Freezing one spin at a time: a lower bound for 1H-azepine in the Hubbard model

The molecule is C₆H₇N, with the SMILES C1=CC=CNC=C1. Its seven heavy atoms, numbered in that order, have one π orbital each, and the seven bonds are 1–2–…–7 and 1–7. The Hamiltonian is H = −t Σ hᵢⱼ + Σ εᵢnᵢ + U Σ nᵢ↑nᵢ↓, where hᵢⱼ = Σσ (c†ᵢσ cⱼσ + h.c.) hops along a bond. Here t = 1 and U = 3, so energies are in units of t. The site energy εᵢ is −3 on nitrogen 5, and 0 elsewhere.

We bound E₀, the lowest energy of this finite lattice model with eight π electrons, from below using only 7×7 matrices.

Bounds are rounded outwards (lower ones down, upper ones up), unless marked “about”. Gaps and percentages come from the printed numbers.

The Hückel levels are −3.607, −1.712, −1.247, −0.113, 0.445, 1.431 and 1.802, so eight free electrons close a shell below a gap of 0.558. Minimizing the one-body part and the interaction separately gives about −10.36. From above, the best determinant found, which breaks spin symmetry with |n↑ − n↓| up to 0.69, gives −6.643 and a Lanczos vector of spin 0 over 1225 determinants gives E₀ ≤ −7.245, a correlation energy of 0.602.

Every multiplet has a state with four electrons of each spin. Write H = H↑ + H↓, where H↑ has the up spins' one-body terms and half of the interaction. The down electrons don't move in H↑ (a Falicov–Kimball model), so its minimum is found by freezing them on four atoms, raising those by 1.5, and filling the lowest four levels. H↓ has the same minimum. There are 35 patterns, in 19 symmetry classes, and all were bounded in interval arithmetic in <0.01 s. These are the lowest eight and the highest two. A bond is cut if just one of its ends holds a frozen electron.

frozen on | equivalent patterns | bonds cut | moving electrons there | energy ≥
{2, 3, 4, 7} | 2 | 4 | 1.39 | −4.2115
{1, 2, 3, 6} | 2 | 4 | 1.40 | −4.1880
{1, 3, 4, 6} | 2 | 6 | 1.45 | −4.1732
{1, 2, 4, 6} | 1 | 6 | 1.47 | −4.1546
{2, 3, 4, 6} | 2 | 4 | 1.44 | −4.1502
{1, 2, 3, 7} | 1 | 2 | 1.43 | −4.0510
{1, 3, 4, 7} | 2 | 4 | 1.54 | −3.9855
{1, 2, 3, 4} | 2 | 2 | 1.49 | −3.9032
{1, 3, 4, 5} | 2 | 4 | 1.53 | −3.2618
{1, 2, 3, 5} | 2 | 4 | 2.06 | −3.2386

With {2, 3, 4, 7} frozen, the filled levels are −3.512, −1.013, −0.212 and 0.524, and the next is 1.672. Before rounding, the filled levels add up to the table's first energy, so E₀ ≥ 2×(−4.2115) = −8.4230. That closes 62% of the distance from −10.36 to the upper bound and leaves 196% of the correlation energy.

Nothing yet makes the frozen and the moving electrons share one density, as the two spins do at Sᶻ = 0 in any multiplet. Adding Σ wᵢ(nᵢ↑ − nᵢ↓) to H↑ and subtracting it from H↓ leaves H unchanged, and keeps the halves mirror images. A moving electron now pays wᵢ and a frozen one −wᵢ. The table gives mean densities per spin and atom for the pattern above, each rounded on its own, and tuned values of w, with w₁ = 0.

equivalent atoms | frozen | moving | trial state | w
1, 2 | 1/2 | 0.55 | 0.51 | 0
3, 7 | 1 | 0.41 | 0.52 | −0.02
4, 6 | 1/2 | 0.56 | 0.51 | −0.01
5 | 0 | 0.97 | 0.93 | 0.37

lowest patterns now | bonds cut | filled levels' sum ≥ | Σw over the pattern | energy ≥
{1, 3, 5, 6} | 6 | −3.4953 | 0.34 | −3.8353
{1, 2, 3, 6} | 4 | −3.8642 | −0.03 | −3.8342
{2, 3, 4, 7} | 4 | −3.8809 | −0.05 | −3.8309
{1, 4, 5, 6} | 4 | −3.4787 | 0.35 | −3.8287
{1, 2, 4, 6} | 6 | −3.8397 | −0.02 | −3.8197
{1, 3, 4, 6} | 6 | −3.8531 | −0.04 | −3.8131

So E₀ ≥ 2×(−3.8353) = −7.6706, and the gap shrinks by 64%, to 71% of the correlation energy. For other electron numbers N the same steps give:

U | N | a lowest pattern at w = 0 | bonds cut | E₀ ≥ | with tuned w | E₀ ≤ (determinant)
3 | 6 | {1, 4, 6} | 6 | −11.205 | −9.597 | −8.723
3 | 10 | {1, 2, 3, 4, 7} | 2 | −2.935 | −2.349 | −1.591